Bound states of a network with eight attractive vertices and three leads

The wires are AC, AD, BC, EG, HK, IJ of length 1; AB, BE, EH, GJ, JK of length 2; DF, FI of length 3. Half-infinite leads start at C, E and G. A continuous ψ has the energy ∫ψ′² + Σαψ(vertex)², with α = −2 at D, E, F, I and J; α = −1 at G, H and K; α = 0 at A and C; α = 1 at B. Count the levels λ = −κ² below the continuum, and bound them.

Bounds on λ and κ are rounded outwards (lower ones down, upper ones up), and for the supersolution κ coth κℓ is rounded down and κ/sinh κℓ up. Percentages and factors come from the printed bounds, and are rounded up.

For given vertex values, named after the vertices, the least energy is approached with ψ linear on the wires and nearly constant on the leads:

5A²/2 + 3B² + 2C² − 2D²/3 − 4F²/3 + G²/2 + H²/2 − 2I²/3 + K²/2 − AB − 2AC − 2AD − 2BC − BE − 2DF/3 − 2EG − EH − 2FI/3 − GJ − 2HK − 2IJ − JK
= 2(C − A/2 − B/2)² + 2(A − B/2 − D/2)² + 2(B − D/4 − E/4)² − (31/24)(D + 3E/31 + 8F/31)² − (116/93)(F − 3E/116 + 31I/116)² + (1/2)(G − 2E − J)² + (1/2)(H − E − 2K)² − (67/116)(I + E/67 + 116J/67)² − (175/67)(E + 66J/175 + 67K/175)² + (561/350)(J − 43K/561)² − (632/561)K².

With five negative squares, there are exactly five negative levels.

Cutting every wire at its midpoint lowers all levels, and forcing ψ = 0 at a vertex's neighbours raises the lowest. Either way, each attractive vertex is left at the centre of a star, whose κ solves one equation.

vertex | cut star | pinned star
D, I | κ[tanh(κ/2) + tanh(3κ/2)] = 2, κ ≤ 1.304 | κ[coth(κ) + coth(3κ)] = 2, κ ≥ 0.787
E | κ[1 + tanh(κ/2) + 2 tanh(κ)] = 2, κ ≤ 0.758 | unbound: Σ1/ℓ = 2 ≥ 2
F | κ[2 tanh(3κ/2)] = 2, κ ≤ 1.082 | κ[2 coth(3κ)] = 2, κ ≥ 0.994
G | κ[1 + tanh(κ/2) + tanh(κ)] = 1, κ ≤ 0.562 | unbound: Σ1/ℓ = 3/2 ≥ 1
H, K | κ[tanh(κ/2) + tanh(κ)] = 1, κ ≤ 0.888 | unbound: Σ1/ℓ = 3/2 ≥ 1
J | κ[tanh(κ/2) + 2 tanh(κ)] = 2, κ ≤ 1.005 | unbound: Σ1/ℓ = 2 ≥ 2

So −1.71 ≤ λ₁ ≤ −0.988.

For given vertex values, the least energy plus κ²∫ψ² is a quadratic form. Its matrix Q has the diagonal α + κ×(leads) + Σκ coth κℓ and the off-diagonals −κ/sinh κℓ. At κ = 1.11, (κ coth κℓ, κ/sinh κℓ) is (1.380, 0.821) for ℓ = 1; (1.136, 0.244) for ℓ = 2; (1.112, 0.080) for ℓ = 3. Rounded down and applied to (2, 1, 1, 5, 1, 9, 2, 2, 20, 11, 3), Q gives

A: 3.896×2 − 0.244×1 − 0.821×(1 + 5) = 2.622
B: 4.652×1 − 0.244×(2 + 1) − 0.821×1 = 3.099
C: 3.870×1 − 0.821×(2 + 1) = 1.407
D: 0.492×5 − 0.821×2 − 0.080×9 = 0.098
E: 2.762×1 − 0.244×(1 + 2) − 0.821×2 = 0.388
F: 0.224×9 − 0.080×(5 + 20) = 0.016
G: 2.626×2 − 0.821×1 − 0.244×11 = 1.747
H: 1.516×2 − 0.244×1 − 0.821×3 = 0.325
I: 0.492×20 − 0.080×9 − 0.821×11 = 0.089
J: 1.652×11 − 0.244×(2 + 3) − 0.821×20 = 0.532
K: 1.516×3 − 0.821×2 − 0.244×11 = 0.222

Such a positive vector with no negative row (a supersolution) makes Q positive semidefinite, so λ₁ ≥ −1.2321. In general Q has one negative pivot for each level below −κ². Take the pivots from A to K.

At κ = 1.1 they are 3.88, 4.61, 3.51, 0.292, 2.71, 0.183, 2.35, 1.48, 0.441, 0.065, 0.075, and at 1.099 the negative one is K's −0.13, so −1.2100 ≤ λ₁ ≤ −1.2078.
At κ = 1.012 they are 3.69, 4.40, 3.27, 0.128, 2.41, −0.041, 2.08, 1.33, 0.569, 0.119, 0.179, and at 1.011 the negative ones are F's −0.044 and K's −0.23, so −1.0242 ≤ λ₂ ≤ −1.0221.
At κ = 0.896 they are 3.46, 4.12, 2.96, −0.085, 2.02, −0.016, 1.72, 1.15, 1.10, 0.374, 0.219, and at 0.895 the negative ones are D's −0.087, F's −0.021 and K's −0.063, so −0.8029 ≤ λ₃ ≤ −0.8010.
At κ = 0.73 they are 3.16, 3.76, 2.53, −0.383, 1.49, −0.432, 1.15, 0.857, −0.016, 51.9, 0.0022, and at 0.729 the negative ones are D's −0.38, F's −0.43, I's −0.018 and K's −0.0020, so −0.5329 ≤ λ₄ ≤ −0.5314.
At κ = 0.413 they are 2.72, 3.20, 1.78, −0.902, 0.614, −0.948, −0.460, 1.43, −0.383, 2.83, 0.0035, and at 0.412 the negative ones are D's −0.90, F's −0.95, G's −0.47, I's −0.38 and K's −0.0029, so −0.17057 ≤ λ₅ ≤ −0.16974.

Against those upper bounds, κ² of the deepest cut stars overstates the binding energies by at most 41%, 67%, 47%, 91% and a factor of 4.7, and the supersolution, with κ set just above the numerical ground state's, overstates the first by at most 2.1%.